18 strictly correlated electrons in a power-law dot with a dome-shaped core

In the continuous plane, 18 electrons have a density ρ that is the sum of a part ∝ (1 − r²/4)^(3/2) for r < 2, holding 2, and a part ∝ (1 + r²/36)⁻⁵, holding 16. Pairs at distance d repel with w = 1/d. V is the least mean repulsion of any plan, a joint distribution of the 18 positions with density ρ.

Bounds on V are rounded outwards (lower ones down, upper ones up), and percentages come from the printed numbers unless stated otherwise.

A first bound uses only ∫r²ρ = 2·(8/7) + 16·12 = 1360/7. As Σ_{i<j} d² = 18Σ|r_i|² − |Σr_i|², the mean d² of the 153 pairs is at most (2/17)·(1360/7) ≈ 22.86, and since w is falling and convex in d², V is at least 153 times w at that d²: V ≥ 32.0.

Upper bounds. The mean number N(r) within r is 1, 2, … at r = 0.587, 0.848, 1.07, 1.27, 1.46, 1.66, 1.88, 2.12, 2.36, 2.61, 2.87, 3.16, 3.49, 3.86, 4.33, 4.95, 6.00. Cut ρ into 1800 thin annuli of equal weight, deal them into 100 equally likely configurations, optimize each one's angles and rotate it at random. Placing electrons at N(r) = t, 1 + t, 2 + t, … for 0 < t < 1 gives V ≤ 50.064, the zigzag t, 2 − t, 2 + t, 4 − t, 4 + t, … gives 49.992, and annealing the deal gives 49.950 (9 s).

Lower bounds. Suppose w ≥ g = u(r) + u(r′) + Σ_{l≤L} K_l(r, r′) cos lθ at all radii and mutual angles θ, where each kernel K_l is positive semidefinite. Summed over all pairs and self-pairs, its term is a sum of squared multipole moments, which average at least those of ρ (zero for l > 0). So V ≥ 17∫ρu + ½∬ρρK₀ − ½Σ∫ρK_l(r, r). A semidefinite program finds g in 20 radial splines, and interval arithmetic checks it everywhere, lowering it slightly where needed. Gaps to the best plan are relative to its repulsion:
L | unknowns | V ≥ | gap | time | g at r = r′ = 2.4
0 | 210 | 35.414 | 29% | 4 s | 0.208
1 | 420 | 44.743 | 10% | 9 s | 0.294 + 0.128 cos θ
2 | 630 | 47.987 | 3.9% | 9 s | 0.343 + 0.194 cos θ + 0.060 cos 2θ
3 | 840 | 49.238 | 1.4% | 10 s | 0.375 + 0.242 cos θ + 0.097 cos 2θ + 0.031 cos 3θ
4 | 1050 | 49.702 | 0.50% | 12 s | 0.395 + 0.274 cos θ + 0.122 cos 2θ + 0.050 cos 3θ + 0.015 cos 4θ
6 | 1470 | 49.884 | 0.13% | 20 s | 0.416 + 0.308 cos θ + 0.150 cos 2θ + 0.073 cos 3θ + 0.032 cos 4θ + 0.011 cos 5θ + 0.003 cos 6θ
8 | 1890 | 49.885 | 0.13% | 31 s | 0.416 + 0.309 cos θ + 0.151 cos 2θ + 0.073 cos 3θ + 0.032 cos 4θ + 0.012 cos 5θ + 0.003 cos 6θ
Terms of g under 0.0005 in size are left out.

So 49.885 ≤ V ≤ 49.950. What follows is uncertified. In the best plan, multipole fluctuations account for 4% of the unrounded gap (l = 0), 7% (l = 1), 7% (l = 2), 6% (l = 3), 5% (l = 4) and 2% (l = 5). The rest is any other l, w − g on the plan's pairs, and discretization.

The bound's derivative approximates the Kantorovich potential v = δV/δρ; a trap −v would balance the repulsion. The last three columns are averages over the best plan, for an electron at r and for the count within r:
r | N(r) | ρ | v − v(8.5) | r² × outward force | distance to nearest neighbour | count's variance
0.26 | 0.20 | 0.95 | 7.11 | 0.03 | 1.1 | 0.2
0.45 | 0.60 | 0.92 | 6.99 | 0.16 | 1.1 | 0.2
0.95 | 2.45 | 0.77 | 6.38 | 1.35 | 1.1 | 0.5
1.3 | 4.18 | 0.62 | 5.82 | 2.87 | 1.2 | 0.6
1.7 | 6.17 | 0.44 | 5.13 | 4.94 | 1.3 | 0.5
2.1 | 7.92 | 0.32 | 4.47 | 7.01 | 1.4 | 0.8
2.6 | 9.96 | 0.24 | 3.72 | 9.51 | 1.6 | 0.4
3.1 | 11.79 | 0.17 | 3.07 | 11.62 | 1.9 | 0.8
3.7 | 13.59 | 0.11 | 2.41 | 13.54 | 2.2 | 0.3
4.6 | 15.48 | 0.056 | 1.65 | 15.37 | 2.7 | 0.6
6.8 | 17.41 | 0.0091 | 0.502 | 16.97 | 4.2 | 0.2
8.5 | 17.80 | 0.0023 | 0 | 17.29 | 5.6 | 0.2

How closely the rounded series for g follow w at r = r′ = 2.4 (rounded and not yet lowered, they can slightly exceed it):
θ | w | L = 1 | L = 2 | L = 4 | L = 8
15° | 1.596 | 0.418 | 0.582 | 0.808 | 0.916
30° | 0.805 | 0.405 | 0.541 | 0.686 | 0.730
45° | 0.544 | 0.385 | 0.480 | 0.538 | 0.542
60° | 0.417 | 0.358 | 0.410 | 0.414 | 0.415
75° | 0.342 | 0.327 | 0.341 | 0.332 | 0.341
90° | 0.295 | 0.294 | 0.283 | 0.288 | 0.294
105° | 0.263 | 0.261 | 0.241 | 0.261 | 0.261
120° | 0.241 | 0.230 | 0.216 | 0.240 | 0.240
150° | 0.216 | 0.183 | 0.205 | 0.211 | 0.215
180° | 0.208 | 0.166 | 0.209 | 0.208 | 0.208

Each program's dual is a relaxed pair distribution. In any plan 18 + 2⟨Σ_{i<j} cos lθ⟩ is a mean square, but these distributions need to keep it nonnegative only for l ≤ L:
l | L = 1 | L = 2 | L = 4 | L = 8 | plan
1 | 0.3 | 0.1 | 0.2 | 0.3 | 0.3
2 | −279 | 1.1 | 0.5 | 0.5 | 0.7
3 | 67 | −260 | 4 | 3 | 3
4 | 296 | 85 | 2.7 | 4 | 5
5 | −59 | 38 | −169 | 3.0 | 6
6 | −230 | 247 | 112 | 25 | 16